Raising a lower bound with T1 and T2 operators, a few at a time: 6 electrons in 5 orbitals of methyloxirane with its C2–O bond stretched to 1.80 Å

Methyloxirane (C₃H₆O, SMILES CC1CO1, with its heavy atoms numbered from the left), with its C2–O bond stretched from 1.40 to 1.80 Å. Bond lengths in Å: C2–H8 1.08. We keep 6 electrons in 5 localized RHF/6-31G* orbitals, and freeze the other 26. Filled in the mean field: 1 = s(O), 2 = σ(C2–H8), 3 = p(C2) − p(O). Empty: 4 = σ*(C2–O), 5 = σ*(C2–H8).

Let a_p and b_p remove an up and a down electron from orbital p, and E_pq = a_p†a_q + b_p†b_q. Then H = Σ h_pq E_pq + ½ Σ (pq|rs) (E_pq E_rs − δ_qr E_ps) is defined by these rounded integrals, with h_pq = h_qp and (pq|rs) = (qp|rs) = (rs|pq). Any others are set to zero. That can drop small repulsion integrals, apart from their mean field, which we add to h. With that and the rounding, this H is only a model of the active space. Energies are in millihartree.
h11 = −3382, h22 = −2489, h33 = −2803, h44 = −2232, h55 = −1536, h12 = 2, h13 = −3, h14 = 47, h23 = −66, h24 = −102, h25 = −135, h34 = 240, h35 = −7, h45 = −72
(11|11) = 856, (11|22) = 233, (11|33) = 617, (11|44) = 429, (11|55) = 229, (22|22) = 715, (22|33) = 293, (22|44) = 450, (22|55) = 653, (33|33) = 601, (33|44) = 464, (33|55) = 287, (44|44) = 569, (44|55) = 444, (55|55) = 651
(13|13) = 86, (14|14) = 40, (23|23) = 8, (24|24) = 33, (25|25) = 158, (34|34) = 112, (35|35) = 5, (45|45) = 26
(11|12) = 5, (11|13) = 7, (11|14) = 19, (11|23) = 6, (11|24) = 24, (11|25) = 22, (11|34) = −175, (11|35) = −7, (11|45) = 16, (22|12) = −9, (22|13) = 14, (22|14) = −27, (22|24) = 4, (22|25) = 12, (22|34) = 91, (22|35) = 11, (22|45) = 4, (33|13) = −4, (33|14) = −3, (33|23) = 10, (33|24) = 27, (33|25) = 42, (33|34) = −108, (33|45) = 17, (44|13) = 17, (44|14) = −31, (44|23) = 11, (44|24) = 19, (44|25) = 106, (44|34) = 34, (44|35) = 4, (44|45) = 8, (55|12) = −8, (55|13) = 13, (55|14) = −26, (55|25) = −8, (55|34) = 88, (55|35) = 10
(12|34) = −3, (13|14) = −53, (13|15) = −3, (13|23) = 4, (13|24) = 3, (13|34) = 7, (14|25) = −8, (14|34) = −13, (15|25) = −3, (23|24) = 15, (23|25) = 4, (23|34) = 3, (23|35) = 5, (23|45) = 11, (24|35) = 10, (24|45) = 25, (25|34) = 32, (25|35) = −3, (25|45) = −4, (34|35) = 7, (34|45) = −3, (35|45) = 10

E₀ is the lowest energy of this finite-basis H for N↑ = 3 up and N↓ = 3 down electrons. Write u_p = a_p†a_p and d_p = b_p†b_p for the occupations. ⟨H⟩ is linear in the moments, the expectation values of normal-ordered products, which make up the reduced density matrices (RDMs). As H is real, we can take the state to be real, so that a product and its adjoint have the same moment. We also average every state over exchanging up and down, so that ⟨d1⟩ = ⟨u1⟩ and so on. Minimizing ⟨H⟩ over all values of the moments that meet a chosen set of necessary conditions is a semidefinite program, and gives a lower bound (the variational 2-RDM method, or bootstrap).

The N-representability conditions that we impose are:
- Sum rules: ⟨(N↑ − 3)X⟩ = ⟨(N↓ − 3)X⟩ = 0, where X is 1, a_p†a_q or b_p†b_q.
- The square O†O has ⟨O†O⟩ ≥ 0 for every real combination O of the operators in a chosen basis, so that their moment matrix ⟨A†B⟩ is positive semidefinite. It has a block for each way of changing N↑ and N↓, up to exchanging them: a†a (with b†b and 1), a†b, aa, ba, a†a†, a†b†, a and a†. Complete blocks give the P (pair), Q (hole pair) and G (particle–hole) conditions.

For a cubic operator O, the three-body terms cancel in the anticommutator {O†, O} = O†O + OO†, which we take as its square. So ⟨{O†, O}⟩ ≥ 0 is one more condition on the same moments (Erdahl). Cubic operators in the basis get blocks of their own, with entries ⟨{A†, B}⟩. The blocks are a†aa (with b†ba) and b†aa, which if complete give the T2 condition, and aaa and baa, which give T1.

This H is small enough to diagonalize, so we do that first. To make a trial state, we take the main kets of the exact lowest state, and optimize and round their amplitudes. This trial state, which we don't normalize, gives an upper bound. In its kets, pq creates the singlet pair a_p†b_q† + a_q†b_p†, and pp creates a_p†b_p†.
ψ = 1000|11 22 33⟩ − 115|11 22 44⟩ − 86|11 33 55⟩ + 33|11 22 34⟩ − 21|11 25 34⟩ − 19|11 33 44⟩ − 15|22 33 44⟩ − 12|11 24 35⟩ + 10|11 44 55⟩ + 7|11 25 44⟩ − 6|11 22 45⟩ − 4|11 23 44⟩ − 4|11 23 55⟩ − 4|11 24 33⟩ − 4|11 25 33⟩ − 3|11 34 55⟩ + 3|14 25 33⟩ − 2|12 33 55⟩ − 2|13 22 44⟩ + |25 33 44⟩
Its energy is U ≈ −10821.904, and its correlation energy, counted from its first ket, is 30. The orbitals hold 2.00, 1.98, 1.97, 0.03 and 0.02 electrons. By the gap we mean U minus the lower bound, and by a gain or loss a rise or fall of the lower bound. We also use E₀ to judge our progress and decide when to stop.

We start with every linear and quadratic operator in the basis. The bound is then −10823.291.

At each step we look for single operators or small groups that would rule out the current minimizer, and shortlist them, mainly by cheap estimates that use ψ. We try each candidate by solving again, and keep the one that raises the bound most per operator. Those that we show or work through are picked afterwards: the winner, and a sample that favours large gains and violations. Choices are made before rounding, and ties or very near ties are broken arbitrarily. Gains, losses and computed bounds follow from the rounded gaps, so a very small gain or loss shows as zero. Moments, matrix entries, weights and other diagnostics are each rounded from unrounded values, so they can disagree in the last digits, or show as zero when small. Numbers are computed in floating point unless they are called proved. Proved bounds are rounded outwards, and the windows between them come from the printed numbers, as do percentages. By the minimizer we mean the optimal moments, taken near their analytic centre if they aren't unique.

The dual solution is a certificate: it writes ⟨H⟩ as the bound plus nonnegative terms, such as weighted squares. A term's slack is its value in ψ, so the slacks add up to the gap and show where the bound, or ψ, falls short. In a tight certificate, an operator's square can therefore have a large weight only if the operator nearly annihilates ψ. A certificate's split into squares isn't unique, so squares that we quote in different places can come from different splits. If a square averages to −v at the minimizer, forcing it up to zero should raise the bound by about kv²/2, where k is its stiffness. A new operator often gains more than that, since it allows other squares too. One extra solve gives the stiffness of every square: 1/k = gᵀ(∇²Φ)⁻¹g, where g is the gradient of that average with respect to the independent moments, and Φ = −μ Σ log det is the interior-point solver's barrier, summed over the blocks and scalar inequalities, at the central path's point with μ = gap/200.

Step 1. The gap is 1.387. We try 12 candidates, and show 7.
Terms with most slack, taking at most one from each block: the square of u5 + d5 + 0.98 u2 − 1.95 + … with weight 46 has 0.46.
(a) The minimizer has ⟨u5⟩ = 0.0087 (0.0081 in ψ) and ⟨a2†b2†b4a4⟩ = −0.025 (−0.019 in ψ; coefficient 66 in ⟨H⟩, counting every term with this moment). For A = b2a5a2 and B = b4a5a4,
⟨{A†, A}⟩ = 1 − 2⟨u2⟩ − ⟨u5⟩ + ⟨u2u5⟩ + ⟨u2d2⟩ + ⟨u2d5⟩ = 0.00023
⟨{A†, B}⟩ = ⟨a2†b2†b4a4⟩ = −0.0249, ⟨{B†, B}⟩ = 1 − 2⟨u4⟩ − ⟨u5⟩ + ⟨u4u5⟩ + ⟨u4d4⟩ + ⟨u4d5⟩ = 0.98
So O = A + 0.03B has ⟨{O†, O}⟩ = −0.00038, against 0.00015 in ψ.
Adding b2a5a2 and b4a5a4 would give the enlarged matrix the lowest eigenvalue −0.00041, whose eigenvector's square has stiffness 2300000, which suggests a gain of 0.19. They gain 0.260, though neither helps alone.
(b) The minimizer has ⟨a2†b4†b5a3⟩ = −0.0041 (−0.0023 in ψ; coefficient 44 in ⟨H⟩) and ⟨a2†a4†a5a3⟩ = −0.0052 (−0.0040 in ψ; coefficient −84 in ⟨H⟩). For A = b2†b3a2, B = a5†a4a2 and C = b5†b4a2,
⟨{A†, A}⟩ = ⟨u2⟩ − ⟨u2u3⟩ − ⟨u2d2⟩ + ⟨u2d3⟩ = 0.0006
⟨{A†, B}⟩ = ⟨a2†b4†b5a3⟩ = −0.0041, ⟨{B†, B}⟩ = ⟨u5⟩ + ⟨u2u4⟩ − ⟨u2u5⟩ − ⟨u4u5⟩ = 0.022
⟨{A†, C}⟩ = ⟨a2†a4†a5a3⟩ = −0.0052, ⟨{B†, C}⟩ = ⟨a4†b5†b4a5⟩ = 0.000, ⟨{C†, C}⟩ = ⟨u5⟩ + ⟨u2d4⟩ − ⟨u2d5⟩ − ⟨u4u5⟩ = 0.021
So O = A + 0.2B + 0.2C has ⟨{O†, O}⟩ = −0.0014, against 0.00060 in ψ.
Adding a5†a4a2, b2†b3a2 and b5†b4a2 would give eigenvalue −0.0013 and stiffness 360000, so we expect 0.30. They gain 0.300, though none of them helps alone.
(c) The minimizer has ⟨a2†b4†b5a3⟩ = −0.0041 (−0.0023 in ψ; coefficient 44 in ⟨H⟩). For A = b2†a5a2 and B = b3†a4a2,
⟨{A†, A}⟩ = ⟨u2⟩ + ⟨u2u5⟩ − ⟨u2d2⟩ − ⟨u2d5⟩ = 0.0000
⟨{A†, B}⟩ = −⟨a2†b4†b5a3⟩ = 0.0041, ⟨{B†, B}⟩ = ⟨u3⟩ + ⟨u2u4⟩ − ⟨u2d3⟩ − ⟨u3d4⟩ = 0.020
So O = A − 0.2B has ⟨{O†, O}⟩ = −0.00084, against 0.00021 in ψ.
Adding b2†a5a2 and b3†a4a2 would give eigenvalue −0.00087 and stiffness 600000, so we expect 0.23. They gain 0.264, and separately they gain 0.004 and 0.000.
Gains from other candidates: b2†a5a2 → 0.004; b2†a5a2 and b4†a3a2 → 0.180; b2†a5a4 and b4†a5a2 → 0.236; b4a5a2 and b5a5a3 → 0.228.
We keep b2†a5a2 and b3†a4a2. Since b3†a4a2 puts an electron into the nearly full p(C2) − p(O), and its adjoint puts an electron into the nearly full σ(C2–H8), both nearly annihilate ψ, and its square averages to only 0.020 there. The new certificate has b3†a4a2 in the square of b2†a5a2 − 0.12 b3†a4a2, with weight 506.

Step 2. The gap is 1.123. We try 29 candidates, and show 8.
(a) The minimizer has ⟨a2†a4†a5a3⟩ = −0.0059 (−0.0040 in ψ; coefficient −84 in ⟨H⟩) and ⟨u5d5⟩ = 0.0080 (0.0074 in ψ). For A = b5†a5a3, B = b2†a4a2 and C = b5†a4a2,
⟨{A†, A}⟩ = ⟨u5⟩ + ⟨u3u5⟩ − ⟨u3d5⟩ − ⟨u5d5⟩ = 0.0006
⟨{A†, B}⟩ = 0, ⟨{B†, B}⟩ = ⟨u2⟩ + ⟨u2u4⟩ − ⟨u2d2⟩ − ⟨u2d4⟩ = 0.001
⟨{A†, C}⟩ = ⟨a2†a4†a5a3⟩ = −0.0059, ⟨{B†, C}⟩ = ⟨a2†a5⟩ − ⟨d2a2†a5⟩ − ⟨d4a2†a5⟩ = 0.0027, ⟨{C†, C}⟩ = ⟨u5⟩ + ⟨u2u4⟩ − ⟨u2d5⟩ − ⟨u4d5⟩ = 0.021
So O = A − 0.4B + 0.3C has ⟨{O†, O}⟩ = −0.0015, against 0.00024 in ψ.
Adding b2†a4a2, b5†a4a2 and b5†a5a3 would give eigenvalue −0.0012 and stiffness 240000, so we expect 0.17. They gain 0.253, and separately they gain 0.000, 0.011 and 0.007.
(b) The minimizer has ⟨a2†b2†b4a4⟩ = −0.030 (−0.019 in ψ; coefficient 66 in ⟨H⟩) and ⟨u5⟩ = 0.0087 (0.0081 in ψ). For A = b2a5a2 and B = b4a5a4,
⟨{A†, A}⟩ = 1 − 2⟨u2⟩ − ⟨u5⟩ + ⟨u2u5⟩ + ⟨u2d2⟩ + ⟨u2d5⟩ = 0.0001
⟨{A†, B}⟩ = ⟨a2†b2†b4a4⟩ = −0.030, ⟨{B†, B}⟩ = 1 − 2⟨u4⟩ − ⟨u5⟩ + ⟨u4u5⟩ + ⟨u4d4⟩ + ⟨u4d5⟩ = 0.98
So O = A + 0.03B has ⟨{O†, O}⟩ = −0.00082, against 0.00015 in ψ.
Adding b2a5a2 and b4a5a4 would give eigenvalue −0.00077 and stiffness 1400000, so we expect 0.42. They gain 0.462, though neither helps alone.
(c) The minimizer has ⟨a2†a4†a5a3⟩ = −0.0059 (−0.0040 in ψ; coefficient −84 in ⟨H⟩) and ⟨u4⟩ = 0.0164 (0.0155 in ψ). For A = b5a4a2, B = b5a5a3 and C = b2a4a2,
⟨{A†, A}⟩ = 1 − ⟨u2⟩ − ⟨u4⟩ − ⟨u5⟩ + ⟨u2u4⟩ + ⟨u2d5⟩ + ⟨u4d5⟩ = 0.0007
⟨{A†, B}⟩ = ⟨a2†a4†a5a3⟩ = −0.0059, ⟨{B†, B}⟩ = 1 − ⟨u3⟩ − 2⟨u5⟩ + ⟨u3u5⟩ + ⟨u3d5⟩ + ⟨u5d5⟩ = 0.021
⟨{A†, C}⟩ = −⟨a2†a5⟩ + ⟨d2a2†a5⟩ + ⟨d4a2†a5⟩ = −0.0027, ⟨{B†, C}⟩ = 0, ⟨{C†, C}⟩ = 1 − 2⟨u2⟩ − ⟨u4⟩ + ⟨u2u4⟩ + ⟨u2d2⟩ + ⟨u2d4⟩ = 0.02
So O = A + 0.3B + 0.1C has ⟨{O†, O}⟩ = −0.0013, against 0.00036 in ψ.
Adding b2a4a2, b5a4a2 and b5a5a3 would give eigenvalue −0.0013 and stiffness 230000, so we expect 0.19. They gain 0.226, though none of them helps alone.
Gains from other candidates: b2†a4a3 → 0.094; b2†a5a3, b5†a4a2 and b5†a5a3 → 0.241; b2†a5a4 → 0.014; b4†a5a2 → 0.008; b4†a5a4 → 0.008.
We keep b2a5a2 and b4a5a4. To see why b2a5a2 and b4a5a4 go together, note that (b2a5a2)†|11 33 44⟩ = (b4a5a4)†|11 22 33⟩. These kets have amplitudes −19 and 1000 in ψ, so they cancel in the adjoint of b2a5a2 + 0.019 b4a5a4. Its square averages to 0.000035 in ψ, against 0.00039 for b2a5a2 alone. The new certificate has b4a5a4 in the square of b2a5a2 + 0.023 b4a5a4, with weight 1049, and its cross terms with b4a5a4 supply 49 of the coefficient 66 of ⟨a2†b2†b4a4⟩ in ⟨H⟩.

Step 3. The gap is 0.661. We try 30 candidates, and show 9.
Slack in each block or other part of the certificate, leaving out any that rounds to zero: a†a 0.38, a†b 0.07, ba 0.04, a†a† 0.01, a†b† 0.05, b†aa 0.05, baa 0.06.
Terms with most slack: the square of u5 + d5 + 0.95 u2 − 1.88 + … with weight 84 has 0.17; the square of a2†b2 − 0.69 a4†b4 + 0.58 a5†b5 − 0.35 a1†b4 + … with weight 49 has 0.06; the square of b2a5a2 + … with weight 1049 has 0.05.
The minimizer has ⟨u5⟩ = 0.0085 (0.0081 in ψ) and ⟨u4⟩ = 0.0162 (0.0155 in ψ). For A = b2a5a2, B = b2a4a3 and C = b4a5a4,
⟨{A†, A}⟩ = 1 − 2⟨u2⟩ − ⟨u5⟩ + ⟨u2u5⟩ + ⟨u2d2⟩ + ⟨u2d5⟩ = 0.00052
⟨{A†, B}⟩ = ⟨a2†a5†a4a3⟩ = −0.00007, ⟨{B†, B}⟩ = 1 − ⟨u2⟩ − ⟨u3⟩ − ⟨u4⟩ + ⟨u2d3⟩ + ⟨u2d4⟩ + ⟨u3u4⟩ = 0.00047
⟨{A†, C}⟩ = ⟨a2†b2†b4a4⟩ = −0.0226, ⟨{B†, C}⟩ = −⟨a2†b3†b5a4⟩ = 0.0131, ⟨{C†, C}⟩ = 1 − 2⟨u4⟩ − ⟨u5⟩ + ⟨u4u5⟩ + ⟨u4d4⟩ + ⟨u4d5⟩ = 0.98
So O = A − 0.6B + 0.03C has ⟨{O†, O}⟩ = −0.00017, against 0.00017 in ψ.
Adding b2a4a3 would give eigenvalue −0.00013 and stiffness 780000, so we expect 0.007. It gains 0.029.
Other candidates:
add | lowest eigenvector of the enlarged matrix | eigenvalue −v | eigenvector's square in ψ | k | kv²/2 | gain
b2†a4a3 | 0.8 b2†a5a2 − 0.5 b2†a4a3 − 0.2 b3†a4a2 | −0.00016 | 0.000060 | 660000 | 0.008 | 0.027
b3†a5a3, b4†a4a3 | 0.6 b4†a4a3 + 0.6 b2†a5a2 − 0.4 b3†a5a3 − 0.2 b3†a4a2 | −0.00027 | 0.00035 | 330000 | 0.012 | 0.042
b4†a4a2 | b2†a5a2 − 0.1 b4†a4a2 − 0.08 b3†a4a2 | −0.000025 | 0.00010 | 5300000 | 0.002 | 0.005
b5†a3a2 | b2†a5a2 − 0.1 b3†a4a2 + 0.007 b5†a3a2 | −0.000042 | 0.000046 | 24000000 | 0.021 | 0.026
b5†a5a2 | b2†a5a2 + 0.2 b5†a5a2 − 0.1 b3†a4a2 | −0.000024 | 0.000076 | 20000000 | 0.006 | 0.011
b2a4a2 | b2a5a2 − 0.07 b2a4a2 + … | −0.00010 | 0.000061 | 5600000 | 0.028 | 0.055
b3a4a3 | 0.9 b2a5a2 − 0.4 b3a4a3 + 0.03 b4a5a4 | −0.00011 | 0.000081 | 5500000 | 0.033 | 0.067
b2a5a4 | 0.7 b2a5a4 − 0.7 b2a5a2 − 0.03 b4a5a4 | −0.00031 | 0.00018 | 240000 | 0.012 | 0.018
We keep b3a4a3, which takes three electrons from p(C2) − p(O) and σ*(C2–O). Since b3a4a3 takes an electron from the nearly empty σ*(C2–O), and its adjoint puts an electron into the nearly full p(C2) − p(O), both nearly annihilate ψ, and its square averages to only 0.0006 there. The new certificate has b3a4a3 in the square of b2a5a2 − 0.25 b3a4a3 + 0.023 b4a5a4, with weight 1089, and its cross terms with b3a4a3 supply 13 of the coefficient 28 of ⟨a3†b3†b5a4⟩ in ⟨H⟩.

Step 4. The gap is 0.594. We try 30 candidates, and show 6.
The minimizer has ⟨d2a2†a4⟩ = −0.014 (−0.004 in ψ; coefficient 16 in ⟨H⟩). For A = b2†a5a2, B = b3†a4a2 and C = b2†a5a4,
⟨{A†, A}⟩ = ⟨u2⟩ + ⟨u2u5⟩ − ⟨u2d2⟩ − ⟨u2d5⟩ = 0.00030
⟨{A†, B}⟩ = −⟨a2†b4†b5a3⟩ = 0.0024, ⟨{B†, B}⟩ = ⟨u3⟩ + ⟨u2u4⟩ − ⟨u2d3⟩ − ⟨u3d4⟩ = 0.019
⟨{A†, C}⟩ = −⟨d2a2†a4⟩ + ⟨u5a2†a4⟩ = 0.014, ⟨{B†, C}⟩ = ⟨a2†b2†b5a3⟩ = 0.00, ⟨{C†, C}⟩ = ⟨u2⟩ − ⟨u2d4⟩ − ⟨u2d5⟩ + ⟨u4u5⟩ = 0.98
So O = A − 0.1B − 0.01C has ⟨{O†, O}⟩ = −0.00017, against 0.000090 in ψ.
Adding b2†a5a4 would give eigenvalue −0.00020 and stiffness 1300000, so we expect 0.026. It gains 0.054.
Other candidates:
add | eigenvector | −v | in ψ | k | kv²/2 | gain
b4†a4a3 | 0.8 b2†a5a2 + 0.5 b4†a4a3 − 0.2 b3†a4a2 | −0.00014 | 0.00013 | 2100000 | 0.021 | 0.049
b2a4a2, b2a5a3 | 0.8 b2a5a3 − 0.5 b2a5a2 + 0.2 b2a4a2 − 0.2 b3a4a3 + … | −0.00054 | 0.00024 | 200000 | 0.029 | 0.044
b2a4a2, b2a5a3, b5a5a3 | 0.9 b2a5a3 − 0.4 b2a5a2 + 0.2 b2a4a2 − 0.2 b3a4a3 + … | −0.00075 | 0.00015 | 180000 | 0.051 | 0.089
b4a5a3 | 0.9 b2a5a2 − 0.3 b3a4a3 + 0.3 b4a5a3 + 0.03 b4a5a4 | −0.000089 | 0.000084 | 1600000 | 0.006 | 0.017
b2a5a4 | 0.7 b2a5a4 − 0.7 b2a5a2 − 0.03 b4a5a4 + … | −0.00031 | 0.00019 | 220000 | 0.011 | 0.015
We keep b2†a5a4, which takes two electrons from σ*(C2–O) and σ*(C2–H8) and puts one into σ(C2–H8).

Step 5. The gap is 0.540. We try 30 candidates, and show 10.
(a) The minimizer has ⟨a2†a4†a5a3⟩ = −0.0050 (−0.0040 in ψ; coefficient −84 in ⟨H⟩) and ⟨u5⟩ = 0.00848 (0.00814 in ψ). For A = b2a5a3, B = b5a4a2, C = b4a5a2 and D = b2a4a2,
⟨{A†, A}⟩ = 1 − ⟨u2⟩ − ⟨u3⟩ − ⟨u5⟩ + ⟨u2d3⟩ + ⟨u2d5⟩ + ⟨u3u5⟩ = 0.00100
⟨{A†, B}⟩ = 0, ⟨{B†, B}⟩ = 1 − ⟨u2⟩ − ⟨u4⟩ − ⟨u5⟩ + ⟨u2u4⟩ + ⟨u2d5⟩ + ⟨u4d5⟩ = 0.0012
⟨{A†, C}⟩ = ⟨a2†b3†b2a4⟩ = −0.00020, ⟨{B†, C}⟩ = ⟨a4†b5†b4a5⟩ = 0.0001, ⟨{C†, C}⟩ = 1 − ⟨u2⟩ − ⟨u4⟩ − ⟨u5⟩ + ⟨u2u5⟩ + ⟨u2d4⟩ + ⟨u4d5⟩ = 0.0004
⟨{A†, D}⟩ = ⟨a2†a4†a5a3⟩ = −0.0050, ⟨{B†, D}⟩ = −⟨a2†a5⟩ + ⟨d2a2†a5⟩ + ⟨d4a2†a5⟩ = −0.0025, ⟨{C†, D}⟩ = ⟨a2†b4†b5a4⟩ = −0.0008, ⟨{D†, D}⟩ = 1 − 2⟨u2⟩ − ⟨u4⟩ + ⟨u2u4⟩ + ⟨u2d2⟩ + ⟨u2d4⟩ = 0.0208
So O = A + 0.4B + 0.4C + 0.3D has ⟨{O†, O}⟩ = −0.00079, against 0.00027 in ψ.
Adding b2a4a2, b5a4a2, b4a5a2 and b2a5a3 would give eigenvalue −0.00086 and stiffness 200000, so we expect 0.074. They gain 0.102.
(b) The minimizer has ⟨u4d5⟩ = 0.0019 (0.0008 in ψ) and ⟨a2†a4⟩ = −0.0041 (−0.0036 in ψ; coefficient −408 in ⟨H⟩). For A = b4†a5a2, B = b2†a5a2 and C = b2†a5a4,
⟨{A†, A}⟩ = ⟨u4⟩ + ⟨u2u5⟩ − ⟨u2d4⟩ − ⟨u4d5⟩ = 0.00034
⟨{A†, B}⟩ = ⟨a2†a4⟩ − ⟨d2a2†a4⟩ − ⟨d5a2†a4⟩ = −0.00019, ⟨{B†, B}⟩ = ⟨u2⟩ + ⟨u2u5⟩ − ⟨u2d2⟩ − ⟨u2d5⟩ = 0.0003
⟨{A†, C}⟩ = −⟨a2†b2†b4a4⟩ = 0.0206, ⟨{B†, C}⟩ = −⟨d2a2†a4⟩ + ⟨u5a2†a4⟩ = 0.004, ⟨{C†, C}⟩ = ⟨u2⟩ − ⟨u2d4⟩ − ⟨u2d5⟩ + ⟨u4u5⟩ = 0.98
So O = A + 0.5B − 0.02C has ⟨{O†, O}⟩ = −0.00029, against 0.00012 in ψ.
Adding b4†a5a2 would give eigenvalue −0.00036 and stiffness 320000, so we expect 0.021. It gains 0.023.
Gains from other candidates: b2†a4a3 → 0.011; b4†a4a2 → 0.007; b4†a5a4 → 0.003; b1a4a1 → 0.022; b4a3a2 → 0.010; b2a4a2, b4a5a2 and b2a5a3 → 0.065; b5a5a2 → 0.020; b2a5a4 → 0.015.
We keep b2a4a2, b5a4a2, b4a5a2 and b2a5a3.

Step 6. The gap is 0.438. We try 30 candidates, and show 7.
Terms with most slack: the square of a2†a5 + b2†b5 − 0.53 a3†a4 − 0.53 b3†b4 + … with weight 224 has 0.10; the square of b2†a5a2 − 0.12 b3†a4a2 + … with weight 818 has 0.041.
(a) The minimizer has ⟨d2a2†a5⟩ = −0.0051 (−0.0057 in ψ; coefficient 48 in ⟨H⟩). For A = b2†a5a2, B = b5†a5a2 and C = b3†a4a2,
⟨{A†, A}⟩ = ⟨u2⟩ + ⟨u2u5⟩ − ⟨u2d2⟩ − ⟨u2d5⟩ = 0.000317
⟨{A†, B}⟩ = ⟨a2†a5⟩ − ⟨d2a2†a5⟩ − ⟨d5a2†a5⟩ = −0.000123, ⟨{B†, B}⟩ = ⟨u5⟩ + ⟨u2u5⟩ − ⟨u2d5⟩ − ⟨u5d5⟩ = 0.00048
⟨{A†, C}⟩ = −⟨a2†b4†b5a3⟩ = 0.00244, ⟨{B†, C}⟩ = −⟨a3†b5†b4a5⟩ = 0.00025, ⟨{C†, C}⟩ = ⟨u3⟩ + ⟨u2u4⟩ − ⟨u2d3⟩ − ⟨u3d4⟩ = 0.0197
So O = A + 0.3B − 0.13C has ⟨{O†, O}⟩ = −0.000035, against 0.00011 in ψ.
Adding b5†a5a2 would give eigenvalue −0.000046 and stiffness 9200000, so we expect 0.010. It gains 0.020.
(b) The minimizer has ⟨a2†a3⟩ = 0.0013 (0.0008 in ψ; coefficient −264 in ⟨H⟩). For A = b2†a5a2, B = b3†a5a2 and C = b3†a4a2,
⟨{A†, A}⟩ = ⟨u2⟩ + ⟨u2u5⟩ − ⟨u2d2⟩ − ⟨u2d5⟩ = 0.00032
⟨{A†, B}⟩ = ⟨a2†a3⟩ − ⟨d2a2†a3⟩ − ⟨d5a2†a3⟩ = 0.00028, ⟨{B†, B}⟩ = ⟨u3⟩ + ⟨u2u5⟩ − ⟨u2d3⟩ − ⟨u3d5⟩ = 0.00029
⟨{A†, C}⟩ = −⟨a2†b4†b5a3⟩ = 0.00244, ⟨{B†, C}⟩ = ⟨u2a4†a5⟩ − ⟨d3a4†a5⟩ = 0.0007, ⟨{C†, C}⟩ = ⟨u3⟩ + ⟨u2u4⟩ − ⟨u2d3⟩ − ⟨u3d4⟩ = 0.020
So O = A − 0.6B − 0.1C has ⟨{O†, O}⟩ = −0.00012, against 0.00012 in ψ.
Adding b3†a5a2 would give eigenvalue −0.00011 and stiffness 460000, so we expect 0.003. It gains 0.005.
Gains from other candidates: b5†a3a2 → 0.026; b5a3a2 and b5a5a3 → 0.067; b3a5a2 → 0.019; b2a5a4 → 0.071; b3a5a4 → 0.003.
We keep b2a5a4, which takes three electrons from σ(C2–H8), σ*(C2–O) and σ*(C2–H8). The new certificate has b2a5a4 in the square of b2a5a4 + 0.55 b5a4a2 + 0.23 b2a5a3 + 0.09 b4a5a2 + …, with weight 270, and its cross terms with b2a5a4 supply 124 of the coefficient 364 of ⟨d2a3†a4⟩ in ⟨H⟩.

Step 7. The gap is 0.367. We try 31 candidates, and show 11.
Slack by part: a†a 0.203, a†b 0.018, ba 0.026, a†a† 0.007, a†b† 0.025, b†aa 0.038, baa 0.050.
(a) The minimizer has ⟨u3d5⟩ = 0.00727 (0.00750 in ψ). For A = b5a3a2, B = b4a5a2, C = b3a4a3 and D = b2a5a3,
⟨{A†, A}⟩ = 1 − ⟨u2⟩ − ⟨u3⟩ − ⟨u5⟩ + ⟨u2u3⟩ + ⟨u2d5⟩ + ⟨u3d5⟩ = 0.00027
⟨{A†, B}⟩ = ⟨a3†b5†b4a5⟩ = −0.00016, ⟨{B†, B}⟩ = 1 − ⟨u2⟩ − ⟨u4⟩ − ⟨u5⟩ + ⟨u2u5⟩ + ⟨u2d4⟩ + ⟨u4d5⟩ = 0.00030
⟨{A†, C}⟩ = −⟨a2†b5†b3a4⟩ = 0.00043, ⟨{B†, C}⟩ = 0, ⟨{C†, C}⟩ = 1 − 2⟨u3⟩ − ⟨u4⟩ + ⟨u3u4⟩ + ⟨u3d3⟩ + ⟨u3d4⟩ = 0.0007
⟨{A†, D}⟩ = −⟨a2†b5†b2a5⟩ = −0.00057, ⟨{B†, D}⟩ = ⟨a2†b3†b2a4⟩ = −0.00004, ⟨{C†, D}⟩ = ⟨a2†b5†b4a3⟩ = −0.00047, ⟨{D†, D}⟩ = 1 − ⟨u2⟩ − ⟨u3⟩ − ⟨u5⟩ + ⟨u2d3⟩ + ⟨u2d5⟩ + ⟨u3u5⟩ = 0.0012
So O = A + 0.4B − 0.3C + 0.3D has ⟨{O†, O}⟩ = −0.00016, against 0.00021 in ψ.
Adding b5a3a2 would give eigenvalue −0.00019 and stiffness 870000, so we expect 0.016. It gains 0.035.
(b) The minimizer has ⟨u3d5⟩ = 0.00727 (0.00750 in ψ) and ⟨a3†b5†b4a5⟩ = −0.00016 (0.00013 in ψ; coefficient 40 in ⟨H⟩). For A = b3a5a2, B = b5a4a2 and C = b2a4a2,
⟨{A†, A}⟩ = 1 − ⟨u2⟩ − ⟨u3⟩ − ⟨u5⟩ + ⟨u2u5⟩ + ⟨u2d3⟩ + ⟨u3d5⟩ = 0.00033
⟨{A†, B}⟩ = ⟨a3†b5†b4a5⟩ = −0.00016, ⟨{B†, B}⟩ = 1 − ⟨u2⟩ − ⟨u4⟩ − ⟨u5⟩ + ⟨u2u4⟩ + ⟨u2d5⟩ + ⟨u4d5⟩ = 0.0011
⟨{A†, C}⟩ = ⟨a2†b4†b5a3⟩ = −0.00245, ⟨{B†, C}⟩ = −⟨a2†a5⟩ + ⟨d2a2†a5⟩ + ⟨d4a2†a5⟩ = −0.0023, ⟨{C†, C}⟩ = 1 − 2⟨u2⟩ − ⟨u4⟩ + ⟨u2u4⟩ + ⟨u2d2⟩ + ⟨u2d4⟩ = 0.0211
So O = A + 0.4B + 0.16C has ⟨{O†, O}⟩ = −0.00016, against 0.00014 in ψ.
Adding b3a5a2 would give eigenvalue −0.00045 and stiffness 140000, so we expect 0.014. It gains 0.027.
Gains from other candidates: b2†a4a3, b4†a5a4 and b5†a5a2 → 0.052; b5†a3a2 → 0.025; b5†a5a2 → 0.024; b4a3a2 → 0.019; b5a3a2 and b5a5a3 → 0.065; b3a4a2 → 0.010; b4a4a2 → 0.005; b2a4a3 → 0.014; b3a5a4 → 0.004.
We keep b5a3a2, which takes three electrons from σ(C2–H8), p(C2) − p(O) and σ*(C2–H8).

Step 8. The gap is 0.332. We try 30 candidates, and show 7.
(a) The minimizer has ⟨a3†a4⟩ = 0.0291 (0.0286 in ψ; coefficient 960 in ⟨H⟩) and ⟨u4⟩ = 0.0160 (0.0155 in ψ). For A = b5a3a2, B = b4a5a2, C = b5a4a2 and D = b5a5a3,
⟨{A†, A}⟩ = 1 − ⟨u2⟩ − ⟨u3⟩ − ⟨u5⟩ + ⟨u2u3⟩ + ⟨u2d5⟩ + ⟨u3d5⟩ = 0.00035
⟨{A†, B}⟩ = ⟨a3†b5†b4a5⟩ = 0.00007, ⟨{B†, B}⟩ = 1 − ⟨u2⟩ − ⟨u4⟩ − ⟨u5⟩ + ⟨u2u5⟩ + ⟨u2d4⟩ + ⟨u4d5⟩ = 0.00021
⟨{A†, C}⟩ = −⟨a3†a4⟩ + ⟨u2a3†a4⟩ + ⟨d5a3†a4⟩ = 0.00009, ⟨{B†, C}⟩ = ⟨a4†b5†b4a5⟩ = 0.00043, ⟨{C†, C}⟩ = 1 − ⟨u2⟩ − ⟨u4⟩ − ⟨u5⟩ + ⟨u2u4⟩ + ⟨u2d5⟩ + ⟨u4d5⟩ = 0.00108
⟨{A†, D}⟩ = ⟨a2†a5⟩ − ⟨u3a2†a5⟩ − ⟨d5a2†a5⟩ = −0.00190, ⟨{B†, D}⟩ = ⟨a2†b4†b5a3⟩ = −0.00237, ⟨{C†, D}⟩ = ⟨a2†a4†a5a3⟩ = −0.00443, ⟨{D†, D}⟩ = 1 − ⟨u3⟩ − 2⟨u5⟩ + ⟨u3u5⟩ + ⟨u3d5⟩ + ⟨u5d5⟩ = 0.0212
So O = A + B + 0.9C + 0.4D has ⟨{O†, O}⟩ = −0.00070, against 0.00034 in ψ.
Adding b5a5a3 would give eigenvalue −0.00029 and stiffness 160000, so we expect 0.007. It gains 0.030.
(b) For A = b1†b2a1,
⟨{A†, A}⟩ = ⟨u1⟩ − ⟨u1u2⟩ − ⟨u1d1⟩ + ⟨u1d2⟩ = −0.000033
So O = A has ⟨{O†, O}⟩ = −0.000033, against 0.000029 in ψ.
Adding b1†b2a1 would give eigenvalue −0.000033 and stiffness 3300000, so we expect 0.002. It gains 0.003.
Gains from other candidates: b2†a5a3 and b3†a5a2 → 0.009; b5†a3a2 → 0.024; b3a3a2 → 0.007; b4a4a2 and b4a5a3 → 0.011; b4a4a3 → 0.010.
We keep b5a5a3, which takes three electrons from p(C2) − p(O) and σ*(C2–H8).

Step 9. The gap is 0.302. We try 30 candidates, and show 9.
Terms with most slack: the square of a2†a5 + b2†b5 + 0.39 a3†a4 + 0.39 b3†b4 + … with weight 339 has 0.07; the square of b2†a5a2 − 0.12 b3†a4a2 + … with weight 713 has 0.035.
add | eigenvector | −v | in ψ | k | kv²/2 | gain
b2†a4a3 | 0.9 b2†a5a2 − 0.5 b2†a4a3 − 0.2 b3†a4a2 + … | −0.000080 | 0.000038 | 630000 | 0.002 | 0.019
b3†a5a2 | b2†a5a2 − 0.3 b3†a5a2 − 0.1 b3†a4a2 + … | −0.000033 | 0.000037 | 3000000 | 0.002 | 0.006
b5†a3a2 | b2†a5a2 − 0.1 b3†a4a2 + 0.006 b5†a3a2 + … | −0.000038 | 0.000030 | 29000000 | 0.021 | 0.022
b3a3a2 | 0.7 b4a5a2 + 0.7 b5a4a2 + 0.2 b5a5a3 + 0.013 b3a3a2 + … | −0.00015 | 0.000044 | 3000000 | 0.034 | 0.034
b4a4a2, b5a5a2, b4a4a3 | 0.5 b4a5a2 + 0.5 b5a4a2 + 0.5 b5a5a2 + 0.3 b5a3a2 + … | −0.00017 | 0.000046 | 830000 | 0.012 | 0.039
b3a5a2 | 0.7 b3a5a2 + 0.5 b5a3a2 + 0.3 b4a5a2 + 0.2 b5a4a2 + … | −0.000047 | 0.000061 | 300000 | <0.001 | 0.004
b5a5a2, b4a5a3 | 0.6 b4a5a2 + 0.5 b5a4a2 + 0.4 b5a5a2 + 0.3 b4a5a3 + … | −0.00013 | 0.000023 | 980000 | 0.008 | 0.025
b4a4a3 | 0.6 b5a3a2 + 0.4 b4a5a2 − 0.4 b4a4a3 − 0.3 b2a5a3 + … | −0.000074 | 0.00016 | 910000 | 0.002 | 0.008
b5a5a4 | 0.8 b2a5a2 + 0.4 b4a5a2 + 0.3 b2a5a4 + 0.009 b5a5a4 + … | −0.000036 | 0.000024 | 21000000 | 0.014 | 0.020
We keep b3a3a2, which takes three electrons from σ(C2–H8) and p(C2) − p(O).

Step 10. The gap is 0.268. We try 29 candidates.
As a check, we then solve for each operator not yet in block baa, with these gains: b1a2a1 → 0.000; b2a2a1 → 0.007; b3a2a1 → 0.000; b4a2a1 → 0.000; b5a2a1 → 0.004; b1a3a1 → 0.000; b2a3a1 → 0.000; b3a3a1 → 0.000; b4a3a1 → 0.001; b5a3a1 → 0.002; b1a4a1 → 0.011; b2a4a1 → 0.000; b3a4a1 → 0.001; b4a4a1 → 0.000; b5a4a1 → 0.000; b1a5a1 → 0.001; b2a5a1 → 0.000; b3a5a1 → 0.000; b4a5a1 → 0.001; b5a5a1 → 0.012; b1a3a2 → 0.000; b2a3a2 → 0.004; b4a3a2 → 0.006; b1a4a2 → 0.000; b3a4a2 → 0.004; b4a4a2 → 0.004; b1a5a2 → 0.001; b3a5a2 → 0.006; b5a5a2 → 0.016; b1a4a3 → 0.001; b2a4a3 → 0.007; b4a4a3 → 0.003; b5a4a3 → 0.001; b1a5a3 → 0.001; b3a5a3 → 0.007; b4a5a3 → 0.003; b1a5a4 → 0.001; b3a5a4 → 0.003; b5a5a4 → 0.017.
The best of these is also the best of our candidates. We keep b5a5a4, which takes three electrons from σ*(C2–O) and σ*(C2–H8).

Step 11. The gap is 0.251. We try 30 candidates, and show 6.
add | eigenvector | −v | in ψ | k | kv²/2 | gain
b3†a3a2, b3†a5a2, b5†a5a2 | 0.8 b2†a5a2 − 0.4 b3†a3a2 + 0.4 b5†a5a2 − 0.3 b3†a5a2 + … | −0.00014 | 0.000047 | 650000 | 0.006 | 0.016
b4†a5a3, b5†a5a2 | 0.8 b2†a5a2 + 0.6 b5†a5a2 − 0.09 b3†a4a2 − 0.07 b4†a5a3 + … | −0.000071 | 0.000047 | 4000000 | 0.010 | 0.015
b5†a3a2 | b2†a5a2 − 0.1 b3†a4a2 + 0.005 b5†a3a2 + … | −0.000027 | 0.000028 | 42000000 | 0.015 | 0.012
b5†a5a2 | b2†a5a2 + 0.2 b5†a5a2 − 0.1 b3†a4a2 + … | −0.000018 | 0.000067 | 18000000 | 0.003 | 0.005
b4a4a2, b5a5a2 | 0.8 b5a5a2 − 0.4 b2a5a2 + 0.3 b5a3a2 + 0.3 b2a5a3 + … | −0.00016 | 0.000026 | 510000 | 0.007 | 0.023
b5a5a2 | 0.6 b2a5a2 − 0.4 b5a3a2 − 0.4 b5a4a2 − 0.4 b5a5a2 + … | −0.000063 | 0.000055 | 1400000 | 0.003 | 0.015
We keep b5a5a2, which takes three electrons from σ(C2–H8) and σ*(C2–H8). The new certificate has b5a5a2 in the square of b2a5a2 − 0.22 b4a5a2 − 0.14 b5a4a2 − 0.12 b5a5a2 − 0.08 b5a3a2 + …, with weight 1010, and its cross terms with b5a5a2 supply −18 of the coefficient −28 of ⟨a3†a5⟩ in ⟨H⟩.

Step 12. The gap is 0.236. We try 30 candidates, and show 6.
add | eigenvector | −v | in ψ | k | kv²/2 | gain
b5†a3a2 | b2†a5a2 − 0.1 b3†a4a2 + 0.005 b5†a3a2 + … | −0.000026 | 0.000028 | 43000000 | 0.015 | 0.011
b5a5a1 | 0.7 b5a4a2 − 0.6 b2a5a4 + 0.2 b5a5a3 − 0.08 b5a5a1 + … | −0.000041 | 0.000046 | 12000000 | 0.010 | 0.017
b4a3a2 | 0.6 b4a5a2 − 0.5 b4a3a2 + 0.5 b5a4a2 − 0.3 b2a5a2 + … | −0.00010 | 0.00010 | 180000 | 0.001 | 0.003
b4a4a2 | 0.8 b5a5a2 + 0.3 b2a5a4 − 0.3 b5a3a2 − 0.2 b4a4a2 + … | −0.000073 | 0.000032 | 980000 | 0.003 | 0.008
b3a5a2 | 0.8 b3a5a2 + 0.5 b5a3a2 + 0.3 b4a5a2 − 0.2 b2a5a2 + … | −0.000071 | 0.000037 | 390000 | 0.001 | 0.007
b3a5a4 | 0.6 b3a5a4 + 0.4 b2a5a4 − 0.4 b2a5a3 + 0.4 b2a5a2 + … | −0.00011 | 0.000020 | 430000 | 0.003 | 0.003
We keep b5a5a1, which takes three electrons from s(O) and σ*(C2–H8).

Step 13. The gap is 0.219. We try 29 candidates, and show 9.
Terms with most slack: the square of a3†a4 + b3†b4 + 0.6 a2†a5 − 0.63 + … with weight 185 has 0.06; the square of b2a5a4 − 0.88 b5a4a2 − 0.69 b2a5a2 + 0.35 b2a5a3 + … with weight 303 has 0.026.
add | eigenvector | −v | in ψ | k | kv²/2 | gain
b2†a4a3, b2†a5a3, b3†a4a3 | 0.7 b2†a5a2 − 0.6 b3†a4a3 − 0.4 b2†a4a3 − 0.1 b3†a4a2 + … | −0.000056 | 0.000010 | 1800000 | 0.003 | 0.009
b3†a5a2 | b2†a5a2 − 0.2 b3†a5a2 − 0.1 b3†a4a2 + … | −0.000010 | 0.000034 | 20000000 | 0.001 | 0.002
b4†a4a3 | b2†a5a2 + 0.1 b4†a4a3 − 0.1 b3†a4a2 + … | −0.0000030 | 0.000049 | 100000000 | <0.001 | 0.001
b5†a3a2 | b2†a5a2 − 0.1 b3†a4a2 + 0.005 b5†a3a2 + … | −0.000025 | 0.000028 | 44000000 | 0.014 | 0.010
b2a3a2 | 0.7 b4a5a2 + 0.5 b2a5a2 − 0.3 b5a3a2 + 0.005 b2a3a2 + … | −0.000011 | 0.000011 | 33000000 | 0.002 | 0.003
b4a4a2 | 0.8 b5a5a2 − 0.4 b2a5a2 + 0.2 b2a5a4 − 0.2 b4a4a2 + … | −0.000052 | 0.000031 | 2600000 | 0.004 | 0.008
b3a5a2 | 0.8 b3a5a2 + 0.4 b4a5a2 + 0.3 b5a3a2 + 0.2 b2a5a3 + … | −0.000061 | 0.000038 | 970000 | 0.002 | 0.008
b4a5a3 | 0.6 b4a5a2 + 0.4 b4a5a3 + 0.4 b5a5a2 + 0.4 b2a5a2 + … | −0.000066 | 0.000012 | 1100000 | 0.002 | 0.005
b3a5a4 | 0.7 b3a5a4 + 0.5 b2a5a2 + 0.3 b2a5a4 + 0.3 b5a5a2 + … | −0.000093 | 0.000015 | 570000 | 0.002 | 0.003
We keep b5†a3a2, which takes two electrons from σ(C2–H8) and p(C2) − p(O) and puts one into σ*(C2–H8).

Step 14. The gap is 0.209. We try 29 candidates, and show 9.
add | eigenvector | −v | in ψ | k | kv²/2 | gain
b2†a4a3 | 0.9 b2†a5a2 − 0.3 b2†a4a3 − 0.1 b3†a4a2 + … | −0.000031 | 0.000012 | 1900000 | 0.001 | 0.006
b2†a5a3 | b2†a5a2 − 0.1 b3†a4a2 + 0.05 b2†a5a3 + … | −0.000029 | 0.000013 | 22000000 | 0.009 | 0.012
b3†a5a2 | b2†a5a2 − 0.2 b3†a5a2 − 0.1 b3†a4a2 + … | −0.000017 | 0.000014 | 14000000 | 0.002 | 0.005
b3†a4a3 | 0.9 b2†a5a2 + 0.4 b3†a4a3 − 0.1 b3†a4a2 + … | −0.000032 | 0.0000064 | 22000000 | 0.011 | 0.015
b5†a5a3 | b2†a5a2 − 0.1 b3†a4a2 − 0.1 b5†a5a3 + … | −0.0000073 | 0.000026 | 19000000 | 0.001 | 0.001
b4a4a2 | 0.8 b5a5a2 − 0.6 b2a5a2 − 0.2 b4a4a2 + 0.1 b2a5a4 + … | −0.000042 | 0.000028 | 4600000 | 0.004 | 0.006
b5a4a3 | 0.7 b5a4a2 − 0.3 b2a5a2 + 0.3 b4a5a2 + 0.2 b5a4a3 + … | −0.0000092 | 0.000016 | 9700000 | <0.001 | 0.002
b4a5a3 | 0.6 b4a5a2 + 0.4 b4a5a3 + 0.4 b5a5a2 + 0.3 b2a5a2 + … | −0.000055 | 0.000010 | 1200000 | 0.002 | 0.004
b3a5a4 | 0.7 b3a5a4 + 0.5 b2a5a2 + 0.4 b2a5a4 + 0.3 b5a5a2 + … | −0.000078 | 0.000014 | 620000 | 0.002 | 0.003
We keep b3†a4a3, which takes two electrons from p(C2) − p(O) and σ*(C2–O) and puts one into p(C2) − p(O). Note that b3†a4a3|11 24 35⟩ = b5†a3a2|11 22 33⟩. These kets have amplitudes −12 and 1000 in ψ, so they cancel in b3†a4a3 + 0.012 b5†a3a2. Its square averages to 0.00017 in ψ, against 0.00032 for b3†a4a3 alone. The new certificate has b3†a4a3 in the square of b2†a5a2 + 0.34 b3†a4a3 − 0.12 b3†a4a2 + 0.008 b5†a3a2 + …, with weight 628.

Step 15. The gap is 0.194. We try 30 candidates, and show 6.
Slack by part: a†a 0.106, a†b 0.012, ba 0.012, a†a† 0.005, a†b† 0.016, b†aa 0.004, baa 0.039.
add | eigenvector | −v | in ψ | k | kv²/2 | gain
b3†a3a2 | 0.9 b2†a5a2 + 0.2 b3†a4a3 − 0.2 b3†a3a2 − 0.1 b3†a4a2 + … | −0.0000090 | 0.000010 | 13000000 | 0.001 | 0.002
b5†a2a1 | 0.9 b2†a5a2 + 0.3 b3†a4a3 − 0.1 b3†a4a2 − 0.002 b5†a2a1 + … | −0.0000056 | 0.0000023 | 170000000 | 0.003 | 0.003
b3a4a2 | 0.5 b5a3a2 + 0.5 b2a5a2 − 0.5 b4a5a2 + 0.1 b3a4a2 + … | −0.0000037 | 0.0000089 | 11000000 | <0.001 | 0.000
b4a4a2 | 0.7 b2a5a2 − 0.7 b5a5a2 + 0.2 b4a4a2 − 0.1 b2a5a3 + … | −0.000043 | 0.000023 | 5800000 | 0.005 | 0.008
b4a4a2, b4a5a3 | 0.6 b2a5a2 + 0.5 b4a5a3 + 0.4 b4a5a2 − 0.3 b5a5a2 + … | −0.000090 | 0.000018 | 700000 | 0.003 | 0.012
b4a5a3 | 0.7 b4a5a2 + 0.4 b5a5a2 + 0.4 b4a5a3 − 0.2 b5a3a2 + … | −0.000045 | 0.0000077 | 1300000 | 0.001 | 0.003
We keep b4a4a2, which takes three electrons from σ(C2–H8) and σ*(C2–O). The new certificate has b4a4a2 in the square of b2a5a2 − 0.33 b5a5a2 − 0.08 b4a5a2 + 0.07 b4a4a2 + …, with weight 540, and its cross terms with b4a4a2 supply 72 of the coefficient 100 of ⟨a2†b5†b4a4⟩ in ⟨H⟩.

In tables, O combines the new operators, and perhaps some already in the basis, so that its square has a negative average at the minimizer.

Steps 16 to 25, showing only what we keep:
step | gap | add | O | ⟨{O†, O}⟩ | in ψ | gain
16 | 0.186 | b2a2a1 | (no short one found with round coefficients and a sizeable violation) | – | – | 0.007
17 | 0.179 | b3a5a3 | (no short one found with round coefficients and a sizeable violation) | – | – | 0.006
18 | 0.173 | b3a5a4 | b3a5a4 + 0.5 b5a5a2 − 0.1 b3a4a3 + 0.034 b4a5a4 − 0.01 b3a3a2 | −0.000057 | 0.000039 | 0.007
19 | 0.166 | b2a3a2 | (no short one found with round coefficients and a sizeable violation) | – | – | 0.006
20 | 0.160 | b1a2a1 | (no short one found with round coefficients and a sizeable violation) | – | – | 0.008
21 | 0.152 | b4a5a3 | (no short one found with round coefficients and a sizeable violation) | – | – | 0.009
22 | 0.143 | b3a5a2 | b5a3a2 + 0.8 b3a5a2 + 0.06 b5a5a3 | −0.000061 | 0.000053 | 0.009
23 | 0.134 | b4a5a1 | (no short one found with round coefficients and a sizeable violation) | – | – | 0.004
24 | 0.130 | b3a5a1 | (no short one found with round coefficients and a sizeable violation) | – | – | 0.003
25 | 0.127 | b1a5a2 | (no short one found with round coefficients and a sizeable violation) | – | – | 0.001

Step 26. The gap is 0.126. We try 37 candidates, and show 6.
Terms with most slack: the square of a2†a5 + b2†b5 − 0.85 a1†a4 − 0.85 b1†b4 + … with weight 121 has 0.035; the square of b2a5a4 − 0.98 b5a4a2 + 0.55 b5a5a1 + 0.29 b5a3a2 + … with weight 345 has 0.016.
Gains from some candidates: b2†a4a2 and b4†a5a2 → 0.001; b4†a5a2, b5†a5a3 and b5†a5a4 → 0.001; b1a3a1 and b4a4a3 → 0.002; b5a4a1 → 0.001; b1a3a2 → 0.002; b3a4a2 → 0.002.
A larger group can help where its members can't. So when progress is slow, we may also add many of a block's operators at once, and repeatedly drop those that the certificate needs least. Of the groups along the way that are small enough for one step (never over 14) and keep over 15% of the gain that the pruning starts with, we take the one that gains most per operator. Blocks that are hardly violated or lack fewer than four operators are left out. A dash means that the operators added gain too little to be worth pruning, or that pruning left no such group. In block a†aa the pruning starts from only 64 of the missing operators.
block | lowest eigenvalue if complete | missing operators | gain from all | group left by pruning | its gain | per operator
a†aa | −0.00048 | 175 | 0.096 | u1a3, u2a4, a2†a5a3, u3a4, a5†a4a2, b2†b4a3, b2†b5a3, d2a4, d3a3, b3†b4a3, d3a4, b3†b4a4, b4†b3a3, d4a3 | 0.012 | 0.0009
b†aa | −0.00010 | 45 | 0.037 | b1†a4a2, b3†a3a2, b3†a5a3, b3†a5a4, b4†a5a4 | 0.008 | 0.0016
baa | −0.000089 | 25 | 0.020 | b1a3a1, b2a3a1, b3a3a1, b4a4a1, b1a3a2, b4a4a3 | 0.008 | 0.0013
We keep b1†a4a2, b3†a3a2, b3†a5a3, b3†a5a4 and b4†a5a4.

Step 27, showing only what we keep:
step | gap | add | O | ⟨{O†, O}⟩ | in ψ | gain
27 | 0.118 | b4†a2a1 | (no short one found with round coefficients and a sizeable violation) | – | – | 0.003

Step 28. The gap is 0.115. We try 41 candidates, and show 7.
Gains from some candidates: b2†a5a1 → 0.000; b2†a5a3 → 0.000; b3†a5a2 → 0.000; b4†a3a2 → 0.001; b3a3a1, b1a4a1 and b4a4a1 → 0.002; b5a3a1 → 0.000; b1a4a1 → 0.001.
We again add many operators at once and prune them. In block a†aa the pruning starts from only 64 of the missing operators.
block | lowest eigenvalue if complete | missing operators | gain from all | group left by pruning | its gain | per operator
a†aa | −0.00045 | 175 | 0.085 | – | – | –
b†aa | −0.000055 | 39 | 0.026 | b1†a4a3, b1†a5a3, b2†a5a1, b2†a4a2, b2†a5a3, b4†a3a1, b4†a3a2, b5†a2a1, b5†a4a2 | 0.007 | 0.0008
baa | −0.000047 | 25 | 0.016 | b1a3a1, b1a4a1, b4a4a1, b4a4a3 | 0.006 | 0.0015
We keep b1a3a1, b1a4a1, b4a4a1 and b4a4a3.

At step 25 we also tried adding many operators at once and pruning them, but got no better small group. With 40 operators added, the bound is −10822.013 and the gap is 0.109. We stop here, because little is left to gain in this way.

To judge what completing one block would gain, we can add up kv²/2 over the negative eigenvectors that it would have at the last minimizer:
block | lowest eigenvalue | Σ kv²/2 | gain
a†aa | −0.00043 | 0.10 | 0.079
b†aa | −0.000051 | 0.007 | 0.020
aaa | 0 | 0 | 0.000
baa | −0.000033 | 0.003 | 0.010
Completing every cubic block would leave a gap of 0.030.

To see which of the first 18 choices still matter, we take each out of the final basis in turn:
operators | gain when added | loss if removed now
b2†a5a2, b3†a4a2 | 0.264 | 0.010
b2a5a2, b4a5a4 | 0.462 | 0.045
b3a4a3 | 0.067 | 0.009
b2†a5a4 | 0.054 | 0.005
b2a4a2, b5a4a2, b4a5a2, b2a5a3 | 0.102 | 0.086
b2a5a4 | 0.071 | 0.006
b5a3a2 | 0.035 | 0.002
b5a5a3 | 0.030 | 0.043
b3a3a2 | 0.034 | 0.010
b5a5a4 | 0.017 | 0.010
b5a5a2 | 0.015 | 0.024
b5a5a1 | 0.017 | 0.011
b5†a3a2 | 0.010 | 0.001
b3†a4a3 | 0.015 | 0.000
b4a4a2 | 0.008 | 0.008
b2a2a1 | 0.007 | 0.007
b3a5a3 | 0.006 | 0.006
b3a5a4 | 0.007 | 0.002

The sum-of-squares certificate for the conditions that we chose, rounded to rational numbers and verified in exact arithmetic, proves E₀ ≥ −10822.014. These are some of its main squares:
weight | operator | slack
807 | a3†b3† − 0.14 a3†b4† − 0.14 a4†b3† + 0.12 a1†b1† + … | 0.011
616 | b3a5a2 + 0.39 b4a4a3 + 0.33 b4a5a2 + 0.14 b3a4a3 + … | 0.003
616 | b5a4a2 − 0.33 b2a5a4 − 0.25 b5a5a1 + 0.19 b5a5a3 + … | 0.008
475 | b4†a5a4 − 0.21 b3†a3a2 − 0.16 b3†a4a2 − 0.15 b3†a5a3 + … | 0.004
417 | b4a4a3 − 0.37 b4a5a2 − 0.36 b2a5a2 + 0.11 b3a4a3 + … | 0.004
311 | b5a5a2 − 0.61 b2a5a2 + 0.17 b4a5a3 + 0.17 b3a5a4 + … | 0.003

With the trial state, we have proved −10822.014 ≤ E₀ ≤ −10821.904, a window of 0.110, or 0.37% of ψ's correlation energy. Our earlier diagonalization gave E₀ ≈ −10821.933, so the lower bound is off by 0.081 and the upper by 0.029.